The saturation field of the Hubbard model on the honeycomb bilayer

Spin-½ electrons move on an infinite two-dimensional lattice with sites A, B, C and D in each cell. Each cell's bonds, with the far end's cell offset in brackets, are of two types:
  α: A–B, C–D, B–A(1,0), D–C(1,0), B–A(0,1), D–C(0,1), with t = 1
  β (between the layers): A–C, B–D, with t = 2
Each site has four bonds.

  H = −Σ_bonds t T_ij + Σ_sites U d_i,

with T_ij = Σ_σ (c†_iσ c_jσ + h.c.), n_i = n_i↑ + n_i↓ and d_i = n_i↑ n_i↓. Here U = 2. There is n = 1 electron per site. A field adds −ω times the total Sᶻ. What is the least ω = ω_c at which the state with all spins up is a ground state?

Bounds are rounded outwards (lower ones down, upper ones up), and Lanczos's values of Δ up. Percentages come from the printed bounds.

A lower bound on ω_c. The polarized state cannot hop, and is an eigenstate of H with energy 0 per site. If one flipped spin changes H by Δ, a dilute gas of them wins for ω < −Δ. Apply S⁻_A − S⁻_B − S⁻_C + S⁻_D, summed over the cells R with phase exp(ik·R) at k = (0, 0). Lanczos's recursion from this state has the diagonal elements 0, 2, 2, 2, 2 and squared couplings 28, 216/7, 1220/63, 93548/2745. Two vectors give Δ = 1 − √(1 + 28) ≤ −4.3851, and further ones −6.2363, −6.7973 and −7.2375.
A larger basis has every configuration, up to translation, that H reaches in a few steps from a flip within one site. With 116 of them, the lowest Δ is about −6.972 at k = (0, 0), −6.682 at (0, π/2), −6.147 at (0, π), −6.589 at (π/3, −π/3), −5.715 at (2π/3, −2π/3), −6.477 at (2π/3, 2π/3) and −6.169 at (π, π/2). At k = (0, 0) the proved bounds are:
steps | configurations | ω_c is at least
1 | 20 | 4.3851
2 | 56 | 6.2912
3 | 116 | 6.9721
4 | 200 | 7.4134
6 | 440 | 7.7278
8 | 776 | 7.8459
The flip can also fall apart. A hole at k = (0, 0) changes H by at most −5.0000, and a distant down electron at k = (0, 0) by at most −3.0000, so ω_c ≥ 8, which is better.

An upper bound. Spread the terms of one cell of H − ωSᶻ − μ Σ n_i over equivalent places in a cluster operator h, or in several (I, II, …). The whole is then a positive sum of symmetric copies of these, so if all spins up is lowest in each, it is an exact ground state. The table has the least ω for which this was proved, with each type of term's total shared equally and with the shares optimized. In equal sharing, each of several clusters counts once for every symmetric copy that it has per cell. All sites are equivalent. Sites are named by position, so B10 is site B of cell (1,0).
row | sites | bonds | equal weights | optimized | excess over 8 | seconds
(a) | A00 C00; A00 B00 | 1β; 1α | 15.032 | 9.050 | 13% | 0.1
(b) | A00 B00 C00 | 1α 1β | 9.667 | 8.729 | 9.1% | <0.1
(c) | A00 B00 C00 D00 | 2α 2β | 8.570 | 8.570 | 7.1% | <0.1
(d) | A00 B00 D00 A01 | 2α 1β | 10.403 | 8.561 | 7.0% | 0.1
(e) | A00 B00 C00 D00 A01 | 3α 2β | 9.204 | 8.462 | 5.8% | 0.5
(f) | A00 B00 D00 A01 A10 | 3α 1β | 11.977 | 8.459 | 5.7% | 0.2
(g) | A00 B00 C00 D00 A01 C01 | 4α 3β | 8.803 | 8.392 | 4.9% | 0.7
(h) | A00 B00 C00 D00 A01 A10 | 4α 2β | 10.094 | 8.391 | 4.9% | 1
(i) | A00 B00 C00 D00 A01 C01 A10 | 5α 3β | 9.476 | 8.340 | 4.3% | 3

Row (a), with sites numbered from 1 as listed, has bonds β 12 in I and α 12 in II. At ω = 9.05 and μ = 0.78, take
  h on I = −4 T_12 + 3.2(d_1 + d_2)/2 − 1.04(n_1 + n_2)/2 − 14.48(Sᶻ_1 + Sᶻ_2)/2.
  h on II = −6 T_12 + 4.8(d_1 + d_2)/2 − 2.08(n_1 + n_2)/2 − 21.72(Sᶻ_1 + Sᶻ_2)/2.
All spins up has −8.28 and −12.94. With Sᶻ lower by ½, 1, 3/2, … the lowest levels exceed that by about 0.14, 0.0001, 7.38, 14.48 on I; 0.47, 0.0002, 11.33, 21.72 on II. So ω_c ≤ 9.05.

Row (b) has bonds α 12, β 13. At ω = 8.73 and μ = 0.832, take
  h = −6 T_12 − 4 T_13 + 5.457 d_1 + 2.107 d_2 + 0.436 d_3 − 2.504 n_1 − 0.83 n_2 + 0.006 n_3 − 17.459 Sᶻ_1 − 10.477 Sᶻ_2 − 6.984 Sᶻ_3.
All spins up has −20.788. The levels exceed that by about 0.21, 0.002, 4.06, 8.07, 22.45, 34.92. So ω_c ≤ 8.73. The table's 8.729 has a separate certificate, not shown, with less rounded coefficients.

Row (e) has bonds α 12 25 34, β 13 24. At ω = 8.47 and μ = 0.919, take
  h = −3.029 T_12 − 2.171 T_25 − 0.8 T_34 − 0.802 T_13 − 3.198 T_24 + 1.501 d_1 + 4.045 d_2 + 0.279 d_3 + 1.561 d_4 + 0.614 d_5 − 0.686 n_1 − 1.958 n_2 − 0.074 n_3 − 0.716 n_4 − 0.242 n_5 − 6.49 Sᶻ_1 − 14.212 Sᶻ_2 − 2.724 Sᶻ_3 − 6.791 Sᶻ_4 − 3.663 Sᶻ_5.
All spins up has −20.616. The levels exceed that by about 0.10, 0.007, 1.34, 2.60, 5.28, 7.83, 11.35, 14.15, 24.94, 33.88. So ω_c ≤ 8.47. The table's 8.462 has a separate certificate.

Row (g) has bonds α 12 25 34 46, β 13 24 56. At ω = 8.4 and μ = 1, take
  h = −6(T_12 + T_25 + T_34 + T_46)/4 − 0.888(T_13 + T_56)/2 − 3.112 T_24 + 2.506(d_1 + d_3 + d_5 + d_6)/4 + 5.494(d_2 + d_4)/2 − 1.253(n_1 + n_3 + n_5 + n_6)/4 − 2.747(n_2 + n_4)/2 − 13.049(Sᶻ_1 + Sᶻ_3 + Sᶻ_5 + Sᶻ_6)/4 − 20.551(Sᶻ_2 + Sᶻ_4)/2.
All spins up has −20.8. The levels exceed that by about 0.13, 0.005, 1.39, 2.57, 4.15, 5.52, 7.54, 9.37, 13.56, 17.08, 25.96, 33.60. So ω_c ≤ 8.4. The table's 8.392 has a separate certificate.

Row (i) is best, and equal weights reach only 8.57. Result: 8 ≤ ω_c ≤ 8.34. So no larger complex can lie more than 0.34 per flip below the best of the trial states. The upper bound comes from row (i), by a separate certificate that is not shown.